Density-matrix bounds for singlet diaminocarbene (H₂NCNH₂) as it twists about C–N1, (6e, 6o)

The model geometry, chosen for the singlet, is planar C2v, with these bond lengths in Å: each C–N 1.34; N1–H1, N2–H3 1.02; N1–H2, N2–H4 1.01. Angles: N2–C–N1 113°, H1–N1–C 125°, H2–N1–C 119°. Dihedral: N2–C–N1–H1 0°. From there the two halves turn rigidly about C–N1, until the dihedral H1–N1–C–N2 is θ = 0°, 20°, 40°, 55°, 70°, 80° and 90°. At each point H is the Coulomb Hamiltonian of 6 electrons in the 6 natural orbitals of a singlet CASSCF/cc-pVDZ solution, with 9 inner orbitals kept full. This finite model is defined by its integrals in double precision, and its lower bounds say nothing about the continuum.

Orbitals at 0° (main atomic weights):
1: σ(C–N2); N2 2p 41%, C 2p 35%
2: σ(C–N1); N1 2p 42%, C 2p 36%
3: π(C–N1); N1 2p 84%, C 2p 14%
4: π*(C–N); C 2p 51%, N1 2p 14%, non-valence 29%
5: σ*(C–N1); C 2p 33%, C 2s 23%, N1 2p 23%
6: σ*(C–N2); C 2p 45%, N2 2p 22%

E(θ) is H's lowest singlet eigenvalue, in millihartree (mEh) from −149.062 hartree. The correlation energy will mean its depth below the restricted Hartree–Fock solution of H that is reached from Φ, the closed-shell determinant of these orbitals with most weight in that state. How do the lower bounds hold up along this path, and do MP2 or coupled cluster fall below them?

Energy bounds are rounded outwards (lower ones down, upper ones up), and MP2, CCSD and CCSD(T) energies towards E. The bounds' gaps, and the percentages that follow, come from the printed numbers.

⟨H⟩ is linear in the one- and two-electron density matrices (the moments), so its minimum under conditions that every state obeys is a lower bound, here certified in interval arithmetic. The minimizing moments are called the optimum. With annihilators a, occupations n = a†a and their total N, ⟨B†B⟩ ≥ 0 for any linear combination B of monomials aa (D), a†a† (Q) or a†a (G). For aaa (T1) or a†aa (T2), the three-electron terms cancel in ⟨B†B + BB†⟩ ≥ 0. The moments are spin-invariant, and obey the sum rules ⟨X(N − 6)⟩ = ⟨XS_z⟩ = 0 for X = 1 or a†a.

Full CI gives the trial state Ψ, which is numerically exact, so the gaps below are the lower bounds' own slack.
θ | natural occupations | weight of Φ | correlation energy | E ≤
0° | 1.99 1.98 1.98 0.02 0.02 0.01 | 0.97 | 58.9 | −58.829
20° | 1.99 1.98 1.98 0.02 0.02 0.01 | 0.97 | 58.6 | −53.403
40° | 1.98 1.98 1.98 0.03 0.02 0.01 | 0.97 | 57.9 | −38.146
55° | 1.98 1.98 1.98 0.03 0.02 0.01 | 0.97 | 56.9 | −22.063
70° | 1.99 1.98 1.97 0.03 0.02 0.01 | 0.97 | 55.5 | −5.610
80° | 1.99 1.98 1.97 0.03 0.02 0.01 | 0.97 | 54.6 | 2.621
90° | 1.99 1.98 1.97 0.03 0.02 0.01 | 0.97 | 54.0 | 6.149

Lower bounds, with each gap as a share of the correlation energy:
θ | DQ | DQG | DQG+T1 | DQG+T1+T2
0° | −185.3 (215%) | −61.01 (3.7%) | −59.382 (0.94%) | −58.935 (0.18%)
20° | −173.8 (205%) | −55.49 (3.6%) | −53.952 (0.94%) | −53.505 (0.17%)
40° | −150.6 (194%) | −40.015 (3.2%) | −38.652 (0.87%) | −38.236 (0.16%)
55° | −131.5 (192%) | −23.953 (3.3%) | −22.538 (0.83%) | −22.144 (0.14%)
70° | −112.5 (193%) | −7.572 (3.5%) | −6.047 (0.79%) | −5.676 (0.12%)
80° | −101.2 (190%) | 0.49 (3.9%) | 2.212 (0.75%) | 2.569 (0.095%)
90° | −94.9 (187%) | 3.95 (4.1%) | 5.777 (0.69%) | 6.103 (0.085%)
mean seconds | 0.06 | 0.1 | 0.2 | 1.4

Next is the DQG optimum, uncertified. An eigenvalue is the least value of a condition's mean square over B with coefficients of norm 1 (– if above −10⁻⁵).
θ | DQG gap | largest difference from Ψ's occupations | T1 eigenvalue | T2 eigenvalue | gap closed by T1
0° | 2.181 | 0.0015 | −0.0020 | −0.0025 | 75%
20° | 2.087 | 0.0017 | −0.0018 | −0.0027 | 74%
40° | 1.869 | 0.0015 | −0.0018 | −0.0028 | 73%
55° | 1.890 | 0.0013 | −0.0021 | −0.0032 | 75%
70° | 1.962 | 0.0011 | −0.0027 | −0.0044 | 78%
80° | 2.131 | 0.0013 | −0.0031 | −0.0063 | 81%
90° | 2.199 | 0.0015 | −0.0035 | −0.0095 | 83%

At 0°, Ψ has the leading weights |222000⟩ 0.974, |220200⟩ 0.0077, |211110⟩ 0.0076 (digits are occupations of that point's natural orbitals, in order). The DQG optimum violates T2, for example on orbitals 1 [σ(C–N2)], 2 [σ(C–N1)] and 6 [σ*(C–N2)]. Take B₁ = a†₂↓a₆↑a₁↑ and B₂ = a†₁↓a₆↑a₁↑ (braces are anticommutators).
rounded mean of | Ψ | DQG
{B₁†, B₁} = n₁↑(1−n₂↓)n₆↑ + (1−n₁↑)n₂↓(1−n₆↑) = n₂↓ − n₁↑n₂↓ + n₁↑n₆↑ − n₂↓n₆↑ | 0.0009 | 0.0008
{B₂†, B₂} = n₁↑(1−n₁↓)n₆↑ + (1−n₁↑)n₁↓(1−n₆↑) | 0.0005 | 0.0002
{B₁†, B₂} = −[n₁↑n₆↑ − (1−n₁↑)(1−n₆↑)]a†₁↓a₂↓ = (1 − n₁↑ − n₆↑)a†₁↓a₂↓ | −0.0003 | −0.0010
In the last column the cross term's size exceeds the Cauchy–Schwarz limit √(0.0008×0.0002) = 0.0004. For B = B₁ + B₂, ⟨B†B + BB†⟩ = 0.0008 + 0.0002 − 2×0.0010 = −0.0010, against 0.0008 in Ψ. Alone, this 2×2 block gives E ≥ −60.95, closing 2.8% of the gap.

That optimum also violates T1, for example on orbitals 1 [σ(C–N2)], 2 [σ(C–N1)] and 5 [σ*(C–N1)]. Take B₁ = a₅↑a₂↑a₁↓ and B₂ = a₅↑a₂↓a₂↑.
rounded mean of | Ψ | DQG
{B₁†, B₁} = n₁↓n₂↑n₅↑ + (1−n₁↓)(1−n₂↑)(1−n₅↑) = 1 − n₁↓ − n₂↑ − n₅↑ + n₁↓n₂↑ + n₁↓n₅↑ + n₂↑n₅↑ | 0.0009 | 0.0007
{B₂†, B₂} = n₂↑n₂↓n₅↑ + (1−n₂↑)(1−n₂↓)(1−n₅↑) | 0.0012 | 0.0003
{B₁†, B₂} = −[n₂↑n₅↑ − (1−n₂↑)(1−n₅↑)]a†₁↓a₂↓ = (1 − n₂↑ − n₅↑)a†₁↓a₂↓ | 0.0003 | 0.0011
In the last column the cross term's size exceeds the Cauchy–Schwarz limit √(0.0007×0.0003) = 0.0005. For B = B₁ − B₂, ⟨B†B + BB†⟩ = 0.0007 + 0.0003 − 2×0.0011 = −0.0012, against 0.0015 in Ψ. Alone, this 2×2 block gives E ≥ −60.97, closing 1.8% of the gap.

At 90°, where the DQG gap is largest in mEh, Ψ has the leading weights |222000⟩ 0.969, |220200⟩ 0.016, |112011⟩ 0.0053. The DQG optimum violates T1, for example on orbitals 2 [σ(C–N1)], 4 [π*(C–N2)] and 5 [partly outer]. For B = a₅↑a₄↓a₂↑, {B†, B} = n₂↑n₄↓n₅↑ + (1−n₂↑)(1−n₄↓)(1−n₅↑) = 1 − n₂↑ − n₄↓ − n₅↑ + n₂↑n₄↓ + n₂↑n₅↑ + n₄↓n₅↑ has the mean 0.0006 in Ψ, but −0.0014 in that optimum. Alone, this inequality gives E ≥ 4.00, closing 2.3% of the gap.

That optimum also violates T2, for example on orbitals 2 [σ(C–N1)], 3 [π(C–N2)] and 5 [partly outer]. For B = a†₃↓a₅↑a₂↑, {B†, B} = n₂↑(1−n₃↓)n₅↑ + (1−n₂↑)n₃↓(1−n₅↑) = n₃↓ − n₂↑n₃↓ + n₂↑n₅↑ − n₃↓n₅↑ has the mean 0.0006 in Ψ, but −0.0015 in that optimum. Alone, this inequality gives E ≥ 4.00, closing 2.3% of the gap.

MP2, CCSD (iterated from the CISD amplitudes) and CCSD(T) are floating-point values for the same H, on the restricted Hartree–Fock solution that Φ relaxes to.
θ | HOMO–LUMO gap (hartree) | MP2 | CCSD | CCSD(T)
0° | 1.02 | −46.3 | −58.62 | −58.743
20° | 1.01 | −40.6 | −53.20 | −53.320
40° | 0.95 | −24.8 | −37.965 | −38.070
55° | 0.92 | −8.4 | −21.920 | −21.999
70° | 0.88 | 8.3 | −5.510 | −5.559
80° | 0.85 | 16.7 | 2.701 | 2.664
90° | 0.82 | 20.4 | 6.229 | 6.191
All the values shown lie above the upper bounds, and so above E.

One point's lower bound and another's upper bound enclose E(90°) − E(0°), which the trial energies put at 64.978.
conditions | at least | at most | width over that
DQG | 3.95 − (−58.829) = 62.779 | 6.149 − (−61.01) = 67.159 | 6.7%
DQG+T1 | 5.777 − (−58.829) = 64.606 | 6.149 − (−59.382) = 65.531 | 1.4%
DQG+T1+T2 | 6.103 − (−58.829) = 64.932 | 6.149 − (−58.935) = 65.084 | 0.23%
DQG proves that 0° is the lowest of these points in this orbital space, whereas DQ cannot rule out 20°, 40°, 55°, 70°, 80° or 90°.